Diamagnetism and the Landau bound combined

(a) A particle in the plane has H = Π² + V, where Π = p − A and ħ = 2m = 1. The field curl A is B = 3r/2 + 2, and V = 2r⁴ + 2r². Enclose its lowest energy E₀ over all angular momenta.
(b) As in (a), with B = 3r/2 + 4.
(c) As in (a), with B = 3r/2 + 6.

Bounds are rounded outwards (lower ones down, upper ones up). Gaps and percentages come from the rounded numbers as printed.

(a) As [Π₁, Π₂] = iB, Π² − B is a square. By the diamagnetic inequality also Π² ≥ div W − W² for any radial field W, with div W = W′ + W/r. Mixing them in shares θ and 1 − θ gives H ≥ U = V + θB + (1 − θ)(div W − W²).

θ = 1 has U = 2r⁴ + 2r² + 3r/2 + 2, and so E₀ ≥ 2.

θ = 0 with W = r²/2 + 11r/6 has
  U = 2r⁴ + 2r² + (−r⁴/4 − 11r³/6 − 121r²/36 + 3r/2 + 11/3) = 7r⁴/4 − 11r³/6 − 49r²/36 + 3r/2 + 11/3
  U − 11/3 = 7r⁴/4 − 11r³/6 − 49r²/36 + 3r/2 = r(r − 1)²(7r/4 + 13/9) + (2/9)r(r − 1/2)² ≥ 0
so E₀ ≥ 11/3 > 3.666.

θ = 1/3 with W = r²/4 + 5r/2 has
  U = 2r⁴ + 2r² + (1/3)(3r/2 + 2) + (2/3)(−r⁴/16 − 5r³/4 − 25r²/4 + 3r/4 + 5) = 47r⁴/24 − 5r³/6 − 13r²/6 + r + 4
  U − 189/50 = 47r⁴/24 − 5r³/6 − 13r²/6 + r + 11/50 = r(r − 4/5)²(47r/24 + 23/10) + (13/50)(r − 59/65)² + 47/8125 ≥ 0
so E₀ ≥ 189/50 = 3.78.

Upper bound. Take A azimuthal, of size r²/2 + r. Radial states see the potential 9r⁴/4 + r³ + 3r². The state ψ = e^(−a²r²/2) has ⟨rⁿ⁺²⟩/⟨rⁿ⟩ = (n + 2)/(2a²) and ⟨r⟩ = √π/(2a), and kinetic energy a². So ⟨H⟩ = a² + 9/(2a⁴) + 3√π/(4a³) + 3/a², which has a minimum near a = 1.65, and a = 5/3 gives E₀ ≤ 25/9 + 729/1250 + 81√π/500 + 27/25 < 4.729.

So 3.780 ≤ E₀ ≤ 4.729, a gap of 28% of ⟨Π²⟩ (3.45). Numerically (uncertified) E₀ ≈ 4.7085. On the same scale the lower bounds 2.000, 3.666 and 3.780 miss it by 79%, 30% and 27%, and the upper by 0.59%.

(b) θ = 1 has U = 2r⁴ + 2r² + 3r/2 + 4, and so E₀ ≥ 4.

θ = 0 with W = r²/3 + 2r has
  U = 2r⁴ + 2r² + (−r⁴/9 − 4r³/3 − 4r² + r + 4) = 17r⁴/9 − 4r³/3 − 2r² + r + 4
  U − 10/3 = 17r⁴/9 − 4r³/3 − 2r² + r + 2/3 = (r − 1)²(17r²/9 + 7r/3 + 2/3) + r³/9 + r²/9 ≥ 0
so E₀ ≥ 10/3 > 3.33.

θ = 3/4 with W = 17r/4 has
  U = 2r⁴ + 2r² + (3/4)(3r/2 + 4) + (1/4)(17/2 − 289r²/16) = 2r⁴ − 161r²/64 + 9r/8 + 41/8
  U − 51/10 = 2r⁴ − 161r²/64 + 9r/8 + 1/40 = (r − 2/3)²(2r² + 8r/3 + 9/160) + 91r²/960 + 2r/135 ≥ 0
so E₀ ≥ 51/10 = 5.1.

Upper bound. Take A azimuthal, of size r²/2 + 2r. Radial states see the potential 9r⁴/4 + 2r³ + 6r². The state ψ = e^(−a²r²/2) has ⟨rⁿ⁺²⟩/⟨rⁿ⟩ = (n + 2)/(2a²) and ⟨r⟩ = √π/(2a), and kinetic energy a². So ⟨H⟩ = a² + 9/(2a⁴) + 3√π/(2a³) + 6/a², which has a minimum near a = 1.82, and a = 7/4 gives E₀ ≤ 49/16 + 1152/2401 + 96√π/343 + 96/49 < 6.00.

So 5.10 ≤ E₀ ≤ 6.00, a gap of 18% of ⟨Π²⟩ (5.00). Numerically (uncertified) E₀ ≈ 5.964. On the same scale the lower bounds 4.00, 3.33 and 5.10 miss it by 39%, 53% and 17%, and the upper by 0.72%.

(c) θ = 1 has U = 2r⁴ + 2r² + 3r/2 + 6, and so E₀ ≥ 6.

θ = 0 with W = 2r has
  U = 2r⁴ + 2r² + (4 − 4r²) = 2r⁴ − 2r² + 4
  U − 7/2 = 2r⁴ − 2r² + 1/2 = 2(r² − 1/2)² ≥ 0
so E₀ ≥ 7/2 = 3.5.

θ = 9/10 with W = 6r + 1/3 has
  U = 2r⁴ + 2r² + (9/10)(3r/2 + 6) + (1/10)(−36r² − 4r + 107/9 + 1/(3r)) = 2r⁴ − 8r²/5 + 19r/20 + 593/90 + 1/(30r)
  r(U − 34/5) = 2r⁵ − 8r³/5 + 19r²/20 − 19r/90 + 1/30 = (r − 1/2)²[(49/270)(r − 6/7)² + 2r³ + 491r²/270] + 19r³/90 + r²/180 ≥ 0
so E₀ ≥ 34/5 = 6.8.

Upper bound. Take A azimuthal, of size r²/2 + 3r. Radial states see the potential 9r⁴/4 + 3r³ + 11r². The state ψ = e^(−a²r²/2) has ⟨rⁿ⁺²⟩/⟨rⁿ⟩ = (n + 2)/(2a²) and ⟨r⟩ = √π/(2a), and kinetic energy a². So ⟨H⟩ = a² + 9/(2a⁴) + 9√π/(4a³) + 11/a², which has a minimum near a = 2.01, and a = 2 gives E₀ ≤ 4 + 9/32 + 9√π/32 + 11/4 = 225/32 + 9√π/32 < 7.53.

So 6.80 ≤ E₀ ≤ 7.53, a gap of 11% of ⟨Π²⟩ (6.78). Numerically (uncertified) E₀ ≈ 7.524. On the same scale the lower bounds 6.00, 3.50 and 6.80 miss it by 22%, 59% and 11%, and the upper by 0.088%.